Bounds on the lowest ²B₂ and ⁴B₂ levels of three electrons on three charges 3/2 (isosceles triangle with apex angle 90°, R = 2 bohr)

Three electrons move in the continuum around fixed point charges: X(1) and X(3) are each a distance R from X(2), at an angle of 90°, where R = 2. In atomic units Ĥ = h₁ + h₂ + h₃ + 1/r₁₂ + 1/r₁₃ + 1/r₂₃, with h = −∇²/2 − (3/2)/r_X(1) − (3/2)/r_X(2) − (3/2)/r_X(3). Energies omit the Coulomb energy among the centres, 2·(9/4)/2 + (9/4)/2.828 ≈ 3.05. The point group is C2v, with X(1) at (0, 1.41, −0.47), X(2) at (0, 0, 0.94) and X(3) at (0, −1.41, −0.47). In each of the sectors ²B₂ (transforming like y) and ⁴B₂, the levels are E₀ ≤ E₁ ≤ …, with each multiplet counted once. Enclose E₀.

Bounds are rounded outwards (lower ones and ρ down, upper ones up). Percentage gaps come from the printed numbers.

The simplest bound unites the centres. With the hydrogen-like g_A = −∇²/2 − 4.5/r_A, h = (1/3)g_X(1) + (1/3)g_X(2) + (1/3)g_X(3), so dropping the repulsion and filling each g's shells gives at least −22.78125 for doublets (1s² 2s) and −15.1875 for quartets (1s 2s 2p). The states of h below −0.516 are counted by the eigenvalues above 1 of its Birman–Schwinger kernel. Expanding that in 1518 Sturmians, with a bound on the rest, shows that eigenvalue number 29 is at most 0.965, so there are only 28: 12×a₁ + 7×b₂ + 6×b₁ + 3×a₂. Gaussian orbitals |i⟩ approximate those, and 2×b₁ + 5×a₁ + 3×b₂ + a₂ more allow for correlation. Bounds on their residuals prove h ≥ Σ eᵢ|i⟩⟨i| − 0.516(1 − P), where P projects on all 39. These are the main ones used below, with their radius about the centre of charge, their mean inverse distance from each kind of centre (which shows where they sit) and their e:

orbital | √⟨r²⟩ | ⟨1/r_X(1)⟩ | ⟨1/r_X(2)⟩ | e
1a₁ | 1.35 | 0.70 | 1.16 | −2.8046
1b₂ | 1.75 | 1.00 | 0.52 | −2.3085
2a₁ | 1.69 | 0.76 | 1.05 | −2.1260
1b₁ | 2.10 | 0.47 | 0.56 | −1.4781
3a₁ | 2.4 | 0.54 | 0.50 | −1.3201
2b₂ | 2.5 | 0.47 | 0.54 | −1.1717
4a₁ | 2.9 | 0.42 | 0.41 | −1.1588
1a₂ | 2.8 | 0.43 | 0.39 | −1.0377
5a₁ | 2.9 | 0.40 | 0.49 | −0.9969
3b₂ | 3.7 | 0.39 | 0.32 | −0.9659

Without repulsion a configuration has its bare energy, the sum of its e. Bazley's projection restores part of the repulsion: by Cauchy–Schwarz, 1/r₁₂ is at least the operator that is (Q r₁₂ Q)⁻¹ on a set Q of orbital pairs and 0 elsewhere. One use of it is to split Ĥ into pairs, as half the sum of hᵢ + hⱼ + 2/rᵢⱼ. Each term is then above −4.267 (³B₂) as a triplet and −4.429 (¹A₁) as a singlet. That gives (3/4)(−4.267 − 4.429) ≥ −6.522 for doublets, which have on average 3/2 pairs of each kind, and (3/2)(−4.267) ≥ −6.401 for quartets, whose three pairs are all triplets. With the three projected repulsions kept together, a state with an electron outside P is only known to lie above the other two electrons' bound plus that electron's −0.516. That is a ceiling on the bounds, at −4.957 − 0.516 = −5.473 for doublets and −4.676 − 0.516 = −5.192 for quartets. With all pairs in Q, the sectors with the lowest bounds are:

sector | lowest configuration | bare | configurations | E₀ ≥
²B₂ | (1a₁)² 1b₂ | −2.8046 − 2.8046 − 2.3085 = −7.9177 | 5108 | −6.299
²A₁ | (1a₁)² 2a₁ | −2.8046 − 2.8046 − 2.1260 = −7.7352 | 5332 | −6.102
²B₁ | (1a₁)² 1b₁ | −2.8046 − 2.8046 − 1.4781 = −7.0873 | 4768 | −5.580
²A₂ | (1a₁)² 1a₂ | −2.8046 − 2.8046 − 1.0377 = −6.6469 | 4552 | ceiling
⁴B₂ | 1a₁ 1b₂ 2a₁ | −2.8046 − 2.3085 − 2.1260 = −7.2391 | 2364 | −5.926
⁴A₂ | 1a₁ 1b₂ 1b₁ | −2.8046 − 2.3085 − 1.4781 = −6.5912 | 2200 | −5.332
⁴B₁ | 1a₁ 2a₁ 1b₁ | −2.8046 − 2.1260 − 1.4781 = −6.4087 | 2232 | ceiling
⁴A₁ | 1a₁ 1b₂ 2b₂ | −2.8046 − 2.3085 − 1.1717 = −6.2848 | 2343 | ceiling

The next bare energies in ²B₂ are 1a₁ 1b₂ 2a₁ at −7.2391, (1a₁)² 2b₂ at −6.7809 and (1a₁)² 3b₂ at −6.5751. The next bare energies in ⁴B₂ are 1a₁ 1b₂ 3a₁ at −6.4332, 1a₁ 1b₂ 4a₁ at −6.2719 and 1a₁ 1b₂ 5a₁ at −6.1100. With Q limited to pairs of the lowest orbitals (51 s in all), the ceiling and the first two levels' bounds are:

orbitals | ²B₂ ceiling | E₀ ≥ | E₁ ≥ | ⁴B₂ ceiling | E₀ ≥ | E₁ ≥
2 | −5.527 | −6.833 | −6.660 | −5.447 | −6.833 | −6.103
3 | −5.514 | −6.389 | −6.170 | −5.220 | −6.024 | −6.001
4 | −5.512 | −6.387 | −6.168 | −5.220 | −6.024 | −6.001
6 | −5.505 | −6.368 | −5.955 | −5.210 | −5.983 | −5.853
9 | −5.498 | −6.358 | −5.948 | −5.208 | −5.975 | −5.603
13 | −5.495 | −6.347 | −5.681 | −5.205 | −5.965 | −5.421
28 | −5.491 | −6.337 | −5.666 | −5.201 | −5.955 | −5.256
33 | −5.482 | −6.321 | −5.640 | −5.197 | −5.941 | −5.245
39 | −5.473 | −6.299 | −5.615 | −5.192 | −5.926 | −5.236

For a normalized ψ of K symmetrized correlated Gaussians, λ = ⟨Ĥ⟩ is an upper bound and r = (Ĥ − λ)ψ is the residual. If λ < ρ ≤ E₁, then (Ĥ − E₀)(Ĥ − ρ) ≥ 0, which gives Temple's E₀ ≥ λ − ‖r‖²/(ρ − λ). Even with half its kinetic energy, h is certified to stay above −4.1. So with T the electrons' kinetic energy and any s > 0, Ĥ + c ≥ (T + s)/2 for c = 12.3 + s/2. Dividing the product by Ĥ + c discounts the residual's short wavelengths, and gives the weighted bound E₀ ≥ λ − μ(ρ + c)/(ρ − λ) for a certified μ ≥ 2⟨r|(T + s)⁻¹|r⟩. Both norms are rounded up far enough to cover the rounding of λ.

²B₂ has ρ = −5.615, s = 2 and c = 13.3:

K | λ | ‖r‖² | μ | Temple's bound | weighted bound | seconds
2 | −5.992 | 4.50 | 0.420 | −18.0 | −14.554 | 0.2
4 | −6.129 | 4.08 | 0.216 | −14.07 | −9.359 | 0.5
8 | −6.205 | 3.16 | 0.101 | −11.57 | −7.521 | 1.2
16 | −6.240 | 2.19 | 0.0422 | −9.75 | −6.759 | 2.7
32 | −6.254 | 1.37 | 0.0152 | −8.40 | −6.437 | 7.0
64 | −6.2606 | 0.768 | 0.00460 | −7.46 | −6.3154 | 24
128 | −6.2622 | 0.449 | 0.00116 | −6.956 | −6.2760 | 91

In the last row ρ − λ = 0.6472, so the weighted bound subtracts 0.00116·7.685/0.6472 ≤ 0.0138.

⁴B₂ has ρ = −5.236, s = 2 and c = 13.3:

K | λ | ‖r‖² | μ | Temple's bound | weighted bound | seconds
2 | −5.680 | 4.96 | 0.340 | −16.9 | −11.856 | 0.2
4 | −5.835 | 3.64 | 0.114 | −11.92 | −7.370 | 0.5
8 | −5.876 | 3.04 | 0.0550 | −10.63 | −6.569 | 1.1
16 | −5.897 | 1.74 | 0.0181 | −8.53 | −6.118 | 2.8
32 | −5.9053 | 0.887 | 0.00517 | −7.24 | −5.9676 | 7.4
64 | −5.9072 | 0.553 | 0.00136 | −6.732 | −5.9236 | 27
128 | −5.90772 | 0.305 | 0.000329 | −6.362 | −5.91167 | 93

In the last row ρ − λ = 0.67172, so the weighted bound subtracts 0.000329·8.064/0.67172 ≤ 0.00395.

Here are the lower bounds together. In brackets is each one's gap to the best upper bound, relative to the ionization energy (the ion's ground energy, from a separate trial function, less this level's upper bound: −4.937 + 6.262 = 1.325 for ²B₂) and the mean electron repulsion (1.269 for ⁴B₂).

method | ²B₂ | ⁴B₂
united centres | −22.782 (1247%) | −15.188 (731%)
bare | −7.9177 (125%) | −7.2391 (105%)
pairs | −6.522 (20%) | −6.401 (39%)
Bazley, 39 orbitals | −6.299 (2.8%) | −5.926 (1.4%)
Temple | −6.956 (52%) | −6.362 (36%)
weighted | −6.2760 (1.0%) | −5.91167 (0.31%)
E₀ ∈ | [−6.2760, −6.2622] | [−5.91167, −5.90772]

⁴B₂ − ²B₂ is in [0.35053, 0.36828], and the first row whose bound on ⁴B₂ proves that order is "Bazley, 39 orbitals". Adding at least 3.045 for the centres puts ²B₂ above −3.231, at least 0.144 above separated centres with one 1s electron on a charge 3/2, one 1s electron on another charge 3/2 and one 1s electron on another charge 3/2 (−9/8 − 9/8 − 9/8 = −3.375). Adding at least 3.045 for the centres puts ⁴B₂ above −2.867, at least 0.508 above separated centres with one 1s electron on a charge 3/2, one 1s electron on another charge 3/2 and one 1s electron on another charge 3/2. The lowest doublet is ²B₂, as the same methods give ²A₁ ≥ −6.102, ²B₁ ≥ −5.580 and at least −5.473 in every other sector. The lowest quartet is ⁴B₂, as the same methods give ⁴A₂ ≥ −5.332 and at least −5.192 in every other sector. The last trial functions have these means, which are not bounds (Σ runs over the electrons or their pairs, and equivalent centres are averaged):

state | kinetic energy | r₁₂ | Σ1/rᵢⱼ | Σ1/r_X(1) | Σ1/r_X(2)
²B₂ | 3.190 | 2.44 | 1.484 | 2.390 | 2.511
⁴B₂ | 3.924 | 2.65 | 1.269 | 2.404 | 2.591